BH⁵⁺ at a bond length of 0.8: from a local energy fitted at a few configurations to a proof

An electron moves around two fixed nuclei on the z axis: A, of charge 5, at z = −0.4, and B, of charge 1, at z = 0.4. The boron nucleus is A, not B. The electron's distances are a from A and b from B. E is the ground-state energy. In atomic units, without the constant Coulomb energy between A and B,
  H = −∇²/2 + V, with V = −5/a − 1/b.
A large variational calculation gives E ≈ −13.7586 (computed), and the continuum starts at 0. The task is to prove a lower bound without a basis set.

Use the prolate spheroidal coordinates λ = 5(a + b)/4 and μ = 5(a − b)/4, and let p = λ² − μ², so that λ ≥ 1, −1 ≤ μ ≤ 1 and V = 10μ/p − 15λ/p. The lowest state is unique and has no nodes, so it is a function of λ and μ. With Δ = ∇²,
  |∇λ|² = 25(λ² − 1)/(4p), |∇μ|² = 25(1 − μ²)/(4p), ∇λ·∇μ = 0, Δλ = 25λ/(2p), Δμ = −25μ/(2p).

The local energy of φ = exp(−S) is
  W = Hφ/φ = V + ΔS/2 − |∇S|²/2.
For any state ψ of this form, integration by parts gives ⟨ψ|H − W|ψ⟩ = ∫|∇ψ − ψ∇φ/φ|²/2 ≥ 0, so E ≥ inf W (Barta's inequality). Here S must be finite inside the region. It may have cusps, but no kink across a surface, which would add a delta function to W. It is easy to choose the coefficients that maximize the lowest W on a sample of configurations, but that proves nothing, since the optimum tends to push W down wherever it is not sampled. So minimize W numerically to find a counterexample, a simple configuration where W is lower, add it to the sample, and optimize again. The coefficients are rounded one at a time, optimizing the rest again. Rounding can lower W a little. The final bound is a round number just below inf W, and its gap to E comes from the printed numbers. Where W can diverge, the constraint is that its leading coefficient is not negative. Limits are for ε → 0⁺.

Take S = αλ + βμ + γ ln(2 + μ²) + δ ln(0.2 + μ²) + ηλ/(2 + λ), for which
  ∂S/∂λ = α + η/(2 + λ) − ηλ/(2 + λ)²,
  ∂S/∂μ = β + 2δμ/(0.2 + μ²) + 2γμ/(2 + μ²),
  ΔS = 25αλ/(2p) − 25βμ/(2p) + 25δ(1 − μ²)/(2p(0.2 + μ²)) − 25δμ²/(p(0.2 + μ²)) − 25δμ²(1 − μ²)/(p(0.2 + μ²)²) + 25ηλ/(2p(2 + λ)) − 25η(λ² − 1)/(2p(2 + λ)²) − 25ηλ²/(2p(2 + λ)²) + 25ηλ(λ² − 1)/(2p(2 + λ)³) + 25γ(1 − μ²)/(2p(2 + μ²)) − 25γμ²/(p(2 + μ²)) − 25γμ²(1 − μ²)/(p(2 + μ²)²).
The last three terms of S were picked by scanning about 25 simple ones, with constants sized from the variational wave function. That scan already optimized S over all configurations, and proved E ≥ −13.87 with
  S = 2.0894λ + 1.598μ − 0.46 ln(2 + μ²) − 0.036 ln(0.2 + μ²) − 0.24λ/(2 + λ).
Here the coefficients are found again from a sample, and the known optimum's gap to E sets how finely to round, and when to stop.

Begin with a sample of typical configurations, drawn at random from the variational wave function and moved to the nearest points of a coarse grid:
  λ = 1.5, μ = −1 (on the axis, 0.20 from A): W ≈ −26 + 7.5α + 5β − 3.3333γ − 8.3333δ + 0.93294η − (1.7678α + 0.28862η)²
  λ = 1.1, μ = −1 (on the axis, 0.040 from A): W ≈ −126.19 + 32.738α + 29.762β − 19.841γ − 49.603δ + 6.3937η − (1.7678α + 0.3679η)²
  λ = 1.1, μ = −0.5 (0.24 from A): W ≈ −22.396 + 7.1615α + 3.2552β + 0.24113γ − 8.4394δ + 1.3986η − (0.8268α + 0.17207η)² − (1.5625β − 0.69444γ − 3.4722δ)²
  λ = 1.5, μ = −0.5 (0.40 from A): W ≈ −13.75 + 4.6875α + 1.5625β + 0.11574γ − 4.0509δ + 0.58309η − (1.3975α + 0.22817η)² − (1.0825β − 0.48113γ − 2.4056δ)²
  λ = 1.25, μ = −1 (on the axis, 0.10 from A): W ≈ −51.1111 + 13.8889α + 11.1111β − 7.40741γ − 18.5185δ + 2.26572η − (1.76777α + 0.334725η)²
  λ = 2, μ = −0.5 (0.60 from A): W ≈ −9.3333 + 3.3333α + 0.83333β + 0.061728γ − 2.1605δ + 0.26042η − (1.5811α + 0.19764η)² − (0.79057β − 0.35136γ − 1.7568δ)²
  λ = 2.5, μ = −1 (on the axis, 0.60 from A): W ≈ −9.0476 + 2.9762α + 1.1905β − 0.79365γ − 1.9841δ + 0.15677η − (1.7678α + 0.17459η)²
  λ = 1.25, μ = −0.5 (0.30 from A): W ≈ −18.095 + 5.9524α + 2.381β + 0.17637γ − 6.1728δ + 0.97102η − (1.1573α + 0.21913η)² − (1.3363β − 0.59391γ − 2.9696δ)²
  λ = 1.25, μ = 0 (in the midplane): W ≈ −12 + 5α + 2γ + 20δ + 0.81566η − (1.0607α + 0.20084η)² − (1.4142β)²
The last three were added one at a time, because the fits to smaller samples gave huge coefficients.

Round 1. The best coefficients for the sample are about η = −0.32, δ = 1.2, γ = −0.29, β = 3.8643 and α = 2.0133, and the lowest W in it is then −12.930. That is above the computed E, so W must be lower somewhere else.
A counterexample is λ = 1, μ = 1 − ε (at B), where
  εW → 25α/8 − 25β/8 − 25γ/12 − 125δ/24 + 25η/36 − 5/2.
With these coefficients that is −14, so W → −∞. Add it to the sample.

Round 2. The best coefficients for the sample are about η = −0.25, δ = 0.16, γ = −0.955, β = 1.6 and α = 2.0856, and the lowest W in it is then −13.809.
A counterexample is λ = 1, μ = −0.99 (between A and B, 0.0040 from A), where
  W ≈ −1251.256 + 314.0704α + 310.9296β − 205.8662γ − 525.1862δ + 69.79341η − (1.767767β − 1.174517γ − 2.966002δ)².
With these coefficients that is −15.70. Add it to the sample.

Round 3. The best coefficients for the sample are about η = −0.17, δ = 0.13, γ = −0.88, β = 1.601 and α = 2.072, and the lowest W in it is then −13.826.
A counterexample is λ = 1, μ = −0.9 (between A and B, 0.040 from A), where
  W ≈ −126.316 + 32.8947α + 29.6053β − 18.0223γ − 56.4992δ + 7.30994η − (1.76777β − 1.13238γ − 3.15048δ)².
With these coefficients that is −15.16. Add it to the sample.

Round 4. The best coefficients for the sample are about η = −0.24, δ = −0.019, γ = −0.5, β = 1.6 and α = 2.0884, and the lowest W in it is then −13.859.
A counterexample is λ = 1, μ = −0.7 (between A and B, 0.12 from A), where
  W ≈ −43.137 + 12.255α + 8.5784β − 3.3011γ − 21.212δ + 2.7233η − (1.7678β − 0.99393γ − 3.5868δ)².
With these coefficients that is −13.935. Add it to the sample.

Round 5. The best coefficients for the sample are about η = −0.24, δ = −0.031, γ = −0.47, β = 1.6 and α = 2.089, and the lowest W in it is then −13.865.
A counterexample is λ = 1, μ = −0.6 (between A and B, 0.16 from A), where
  W ≈ −32.81 + 9.766α + 5.859β − 1.139γ − 15.74δ + 2.17η − (1.768β − 0.8989γ − 3.788δ)².
With these coefficients that is −13.880. Add it to the sample.

Round 6. The best coefficients for the sample are about η = −0.24, δ = −0.035, γ = −0.46, β = 1.5993 and α = 2.089, and the lowest W in it is then −13.867.
A counterexample is λ = 1, μ = ε − 1 (at A), where
  εW → 25α/8 + 25β/8 − 25γ/12 − 125δ/24 + 25η/36 − 25/2.
With these coefficients that is −0.00010, so W → −∞. Add it to the sample.

Round 7. The best coefficients for the sample are about η = −0.24, δ = −0.035, γ = −0.46, β = 1.5993 and α = 2.0891, and the lowest W in it is then −13.866.
No configuration is much lower now. With S = 2.0891λ + 1.5993μ − 0.46 ln(2 + μ²) − 0.035 ln(0.2 + μ²) − 0.24λ/(2 + λ), the inequality W ≥ −13.87, with its denominators cleared, was verified rigorously for all configurations by Bernstein subdivision. That proves E ≥ −13.87, which leaves a gap of 0.11 to the computed E. This bound is the same as the one that the scan had already proved. Without rounding, the lowest W in the sample could reach −13.865 (computed). So no coefficients can give more than about that, and the rest of the gap needs more terms.